Ground-state bootstrap of a Kerr oscillator with two-photon driving

A bosonic mode a has, with no cut-off on the number of quanta,
  H = a†²a² − 2a†a − 2(a†² + a²) + 0.5(a†²a + a†a²).
Bound its lowest eigenvalue E₀ on both sides.

Bounds, including derived ones, are rounded outwards (lower ones down, upper ones up). Widths and growth factors come from the printed numbers, and keep two significant digits.

Means are taken in a ground state, averaged over complex conjugation, so they are real. The equation of motion is
  [a, H] = 2a†a² + a†a + 0.5a² − 4a† − 2a
For y(m, n) = ⟨a†ᵐaⁿ⟩, stationarity is the recursion
  2(m − n) y(m + 1, n + 1) + 0.5(m − 2n) y(m + 1, n) + 0.5(2m − n) y(m, n + 1) + 4n y(m + 1, n − 1) + (m − n)(m + n − 3) y(m, n) − 4m y(m − 1, n + 1) − 0.5n(n − 1) y(m, n − 1) + 0.5m(m − 1) y(m − 1, n) + 2n(n − 1) y(m, n − 2) − 2m(m − 1) y(m − 2, n) = 0
Some of its first cases, as ⟨[O, H]⟩ = 0, are
  O = a: 2⟨a†a²⟩ + 0.5⟨a²⟩ + ⟨a†a⟩ − 6⟨a⟩ = 0
  O = a²: 4⟨a†a³⟩ + ⟨a³⟩ + 2⟨a†a²⟩ − 2⟨a²⟩ − 8⟨a†a⟩ + ⟨a⟩ − 4 = 0
  O = a†a²: 2⟨a†²a³⟩ + 1.5⟨a†²a²⟩ + 4⟨a³⟩ − 8⟨a†a²⟩ + ⟨a†a⟩ − 4⟨a⟩ = 0
  O = a³: 6⟨a†a⁴⟩ + 1.5⟨a⁴⟩ + 3⟨a†a³⟩ − 12⟨a†a²⟩ + 3⟨a²⟩ − 12⟨a⟩ = 0
No operator lowers the ground energy, so ⟨O†[H, O]⟩ ≥ 0:
  O = a: −2⟨a†²a²⟩ − 1.5⟨a†a²⟩ + 4⟨a²⟩ + 2⟨a†a⟩ ≥ 0
  O = a†: 2⟨a†²a²⟩ + 1.5⟨a†a²⟩ − 4⟨a²⟩ + 2⟨a†a⟩ + 2⟨a⟩ − 2 ≥ 0
  O = a†a: −0.5⟨a†a²⟩ + 8⟨a²⟩ ≥ 0
  O = a²: −4⟨a†³a³⟩ − 3⟨a†²a³⟩ + 8⟨a†a³⟩ + 2⟨a†²a²⟩ − ⟨a†a²⟩ + 4⟨a²⟩ ≥ 0
  O = a†²: 4⟨a†³a³⟩ + 3⟨a†²a³⟩ − 8⟨a†a³⟩ + 22⟨a†²a²⟩ + 15⟨a†a²⟩ − 20⟨a²⟩ + 16⟨a†a⟩ + 12⟨a⟩ − 4 ≥ 0

By themselves, squares O†O with O above degree 2 add nothing, since their leading terms can't cancel. They count in the rows that impose both ⟨O†O⟩ ≥ 0 and ⟨O†[H, O]⟩ ≥ 0. The table has the least and greatest ⟨H⟩ that the constraints allow, for all O up to a degree, from exactly checked semidefinite duals. The width between them is relative to 0.226, the best upper bound's gain over the best coherent state, whose energy is about −16.306.

constraints | free moments | lower | upper | width | seconds
squares only | 8 | −16.53161775 | none | — | 0.02
both, degree 2 | 7 | −16.53161775 | −3.495 | 58 | 0.04
both, degree 3 | 10 | −16.531617099 | −5.253 | 50 | 0.07
both, degree 4 | 13 | −16.531617084 | −15.274 | 5.6 | 0.1
both, degree 5 | 16 | −16.531617084 | −16.531617082 | 8.8×10⁻⁹ | 0.2

A trial state with 70 oscillator states gives E₀ ≤ −16.531617083. With constraints left out at degree 4, and a looser tolerance that alone can cost up to 3×10⁻⁹, each bound's distance from the opposite end of the best interval, [−16.531617084, −16.531617083], grows by the factor in brackets:

restriction | lower | upper
O above degree 2 only annihilates | −16.53161726 (×180) | −5.253 (×9.0)
O above degree 2 has at most one creation operator | −16.531617087 (×4.0) | −6.986 (×7.6)
⟨O†[H, O]⟩ ≥ 0 only to degree 3, stationarity kept | −16.531617085 (×2.0) | −13.343 (×2.5)
⟨O†O⟩ only to degree 3 | −16.531617087 (×4.0) | −5.303 (×8.9)

With ⟨H⟩ at most the trial state's energy, the constraints bound other means, beside uncertified values.

mean of | certified at degree 4 | an optimum with squares only
a†a | [4.74328, 4.74329] | 4.74
a†²a² | [21.28869, 21.28870] | 21.29
a† + a | [−4.34451, −4.34450] | −4.34
a†² + a² | [9.15075, 9.15076] | 9.15

The best coherent state, rounded to a = −2.1, gives E₀ ≤ −16.272. The ratio ⟨a†²a²⟩/⟨a†a⟩² is in [0.9462, 0.9463], so the number distribution is narrower than Poisson's. The variance of a + a† is in [0.7625, 0.7627], below the vacuum's 1.